A two-dimensional donor in a lens-shaped cavity and an electric field

Hard parabolas keep an electron to r + z < 4 and r − z < 6, with H = −½∇² − 1/r + 0.2z, in effective atomic units. Enclose E, the lowest level that is odd in y, in the continuum (y, z) plane.

Bounds are rounded outwards (lower ones down, upper ones up), as are the least and greatest ratios before they are added. Gaps come from the printed numbers.

The cavity runs from z = −3 to 2, so the free atom gives E ≥ −2/9 − 0.6.

With ξ = r + z, η = r − z and ψ = y f(ξ)g(η), r(H − ε)ψ/ψ = α(ξ) + β(η) − 1, where
  αf = −ξf″ − 1.5f′ + (0.05ξ² − ½εξ)f,
  βg = −ηg″ − 1.5g′ + (−0.05η² − ½εη)g.
For positive f and g that vanish at the wall, min α + min β ≥ 1 proves E ≥ ε, and max α + max β ≤ 1 proves E ≤ ε, since (H − ε)ψ/ψ then has one sign (Barta). Put ξ = 4t in f and η = 6t in g, with derivatives in t from now on. When a quotient's numerator and denominator are expanded in t^j(1 − t)^(n − j), it is a weighted mean of the ratios of their coefficients.

At ε = −0.13:
  αf = −0.25t f″ − 0.375f′ + (0.26t + 0.8t²)f, and a finite α needs f″(1) = −(3/2)f′(1),
  f = (1 − t)(44 − 47t + 22t² − 3t³) = 44 − 91t + 69t² − 25t³ + 3t⁴,
  α = (34.125 − 40.685t + 36.48t² − 31.88t³ + 16.82t⁴ − 2.4t⁵)/(44 − 47t + 22t² − 3t³),
  with ratios 34.125/44 ≈ 0.7756, 129.94/173 ≈ 0.7511, 214.99/274 ≈ 0.7846, 174.7/221 ≈ 0.7905, 70.385/92 ≈ 0.7651, 12.46/16 ≈ 0.7788.
  βg = −(1/6)t g″ − 0.25g′ + (0.39t − 1.8t²)g, and a finite β needs g″(1) = −(3/2)g′(1),
  g = (1 − t)(4 + 3t² − 3t³) = 4 − 4t + 3t² − 6t³ + 3t⁴,
  β = (1 + 0.06t + 1.8t² + 1.17t³ − 6.57t⁴ + 5.4t⁵)/(4 + 3t² − 3t³),
  with ratios 1/4 ≈ 0.2500, 5.06/20 ≈ 0.2530, 12.04/43 ≈ 0.2800, 16.93/46 ≈ 0.3680, 6.41/23 ≈ 0.2787, 2.86/4 ≈ 0.7150.
Since 0.751 + 0.250 > 1, E ≥ −0.13.

At ε = −0.04:
  αf = −0.25t f″ − 0.375f′ + (0.08t + 0.8t²)f,
  f = (1 − t)(31 − 30t + 12t² − t³) = 31 − 61t + 42t² − 13t³ + t⁴,
  α = (22.875 − 27.145t + 26.9t² − 23.04t³ + 9.52t⁴ − 0.8t⁵)/(31 − 30t + 12t² − t³),
  with ratios 22.875/31 ≈ 0.7379, 87.23/125 ≈ 0.6978, 147.07/202 ≈ 0.7281, 123.54/165 ≈ 0.7487, 49.935/69 ≈ 0.7237, 8.31/12 ≈ 0.6925.
  3βg = −0.5t g″ − 0.75g′ + (0.36t − 5.4t²)g,
  g = (1 − t)(4 + 4t² − 5t³ + t⁴) = 4 − 4t + 4t² − 9t³ + 6t⁴ − t⁵,
  β = (3 − 5.56t + 18.65t² − 12.31t³ − 23.4t⁴ + 27.36t⁵ − 5.4t⁶)/[3(4 + 4t² − 5t³ + t⁴)],
  with ratios 3/12 ≈ 0.2500, 12.44/72 ≈ 0.1728, 35.85/192 ≈ 0.1867, 66.69/273 ≈ 0.2443, 40.97/210 ≈ 0.1951, 8.43/81 ≈ 0.1041, 2.34/12 ≈ 0.1950.
Since 0.749 + 0.250 < 1, E ≤ −0.04.

Polynomials fitted to flatten α and β do better, and are checked exactly. Numerical solutions guide the fits and each ε. The ranges are taken at ε ≈ E, and gaps are relative to the free level's binding 2/9. Degree 2 gave no enclosure.
degree | range of α | range of β | lower | upper | relative gap | seconds
3 | 0.090 | 0.50 | −0.44 | 0.01 | 2.0 | 0.1
4 | 0.015 | 0.097 | −0.122 | −0.040 | 0.37 | 0.2
6 | 5.2e-4 | 0.0038 | −0.0891 | −0.0861 | 0.014 | 0.1
8 | 8.5e-6 | 1.2e-4 | −0.087689 | −0.087600 | 4.0e-4 | 0.2
11 | 4.3e-9 | 2.6e-7 | −0.08764447 | −0.08764429 | 8.1e-7 | 0.2
α and β approach the separation constants 0.7490 and 0.2510 (uncertified).

Varying the coefficient of z:
coefficient of z | lower | upper
−0.2 | 0.07807 | 0.07808
0 | 0.01978 | 0.01979
0.2 | −0.08765 | −0.08764
0.4 | −0.24506 | −0.24505
E is concave in that coefficient, so at 0.2 the chords give −0.79 ≤ ⟨z⟩ ≤ −0.53.